Three proposed lower bounds for three attracting masses, 1, 1 and 9

In the 3D continuum (ħ = 1), three particles with masses 1, 1 and 9 have
H = p₁²/2 + p₂²/2 + p₃²/18 − 2/r₁₂ − 3/r₁₃ − 3/r₂₃.
E is the bottom of the spectrum at zero total momentum, with no exchange symmetry imposed.
Test these claims.
(a) Replace each −g/r by its tangent in r², −3g/(2d) + gr²/(2d³), with g/d³ = mᵢmⱼ. All six modes then have frequency √11, so E ≥ 3√11 − 1.5·(4^(1/3) + 81^(1/3) + 81^(1/3)).
(b) With reduced masses 1/2, 0.9 and 0.9, no pair can lie below its own ground state, so E ≥ −1 − 4.05 − 4.05.
(c) E is concave in the inverse masses and couplings, so they may be replaced by their means, 19/27 and 8/3. Hall and Post's bound then gives E ≥ −(9/8)·(8/3)²/(19/27).

Final and intermediate bounds are rounded outwards (lower ones down, upper ones up) unless marked otherwise, with their coefficients rounded in the safe direction. The gap comes from the printed bounds.

1. A trial state. Any state's mean energy bounds E from above. Put r₁₂ = x + y, r₁₃ = x + z, r₂₃ = y + z, with volume r₁₂r₁₃r₂₃ dx dy dz. For the weight exp(−αx − βy − γz), let Π = αβγ. In units of 1/Π³, the overlap (the integral of 1) is 2(α + β + γ)(αβ + αγ + βγ) − 4Π, and the integral of 1/r₁₂ is 2α²β² + (α + β + γ)Π. By parts, ψ = e^(−F) has ⟨p²⟩ = ⟨∇²F⟩/2. Take ψ = exp(−r₁₂/2 − 3r₁₃/2 − 3r₂₃/2).
ψ² has (α, β, γ) = (4, 4, 6), Π = 96 and overlap 2·14·64 − 4·96 = 1408. 1/r₁₂ gives 2·16² + 1344 = 1856, 1/r₁₃ gives 2·24² + 1344 = 2496 and 1/r₂₃ gives 2·24² + 1344 = 2496.
Then p₁² gives (1/2)·1856 + (3/2)·2496 = 4672, p₂² gives (1/2)·1856 + (3/2)·2496 = 4672 and p₃² gives (3/2)·2496 + (3/2)·2496 = 7488. The kinetic energy is (1/2)·4672 + (1/2)·4672 + (1/18)·7488 = 5088 and the net attraction is 2·1856 + 3·2496 + 3·2496 = 18688.
Multiplying the exponents by λ gives ⟨H⟩ ≤ 3.6137λ² − 13.272λ. At λ ≈ 1.836, E ≤ −13.272²/(4·3.6137) ≤ −12.18.

2. A bound that holds. Each of these momenta is conjugate to its pair's separation, and is squared using p₁ + p₂ + p₃ = 0:
k₁₂ = p₁/2 − p₂/2, k₁₂² = p₁²/2 + p₂²/2 − p₃²/4
k₁₃ = 5p₁/6 − p₃/6, k₁₃² = 5p₁²/6 − 5p₂²/36 + p₃²/6
k₂₃ = 5p₂/6 − p₃/6, k₂₃² = −5p₁²/36 + 5p₂²/6 + p₃²/6
The kinetic energy is at least 0.377k₁₂² + 0.448k₁₃² + 0.448k₂₃², term by term:
p₁²: (1/2)·0.377 + (5/6)·0.448 − (5/36)·0.448 ≤ 1/2
p₂²: (1/2)·0.377 − (5/36)·0.448 + (5/6)·0.448 ≤ 1/2
p₃²: −(1/4)·0.377 + (1/6)·0.448 + (1/6)·0.448 ≤ 1/18
As ak² − g/r ≥ −g²/(4a), E ≥ −(4/0.377 + 2·9/0.448)/4 ≥ −12.70.

3. The claims.
(a) comes to −5.42 (rounded down), and is false: the trial state lies at least 6.76 below it. −1/r is concave in r², so its tangents lie above it, and the number is an upper bound.
(b) comes to −9.1, and is false: the trial state lies at least 3.08 below it. At zero total momentum the pairs' kinetic energies add up to the total only with the weights (mᵢ + mⱼ)/11, which are 2/11, 10/11 and 10/11.
(c) comes to −11.37 (rounded down), and is false: the trial state lies at least 0.81 below it. Concavity runs the other way: the symmetric system is the mean of the six relabellings of this one, so its energy is at least E.

Result: −12.70 ≤ E ≤ −12.18. The gap is 4.3% of the trial state's total binding, 12.18.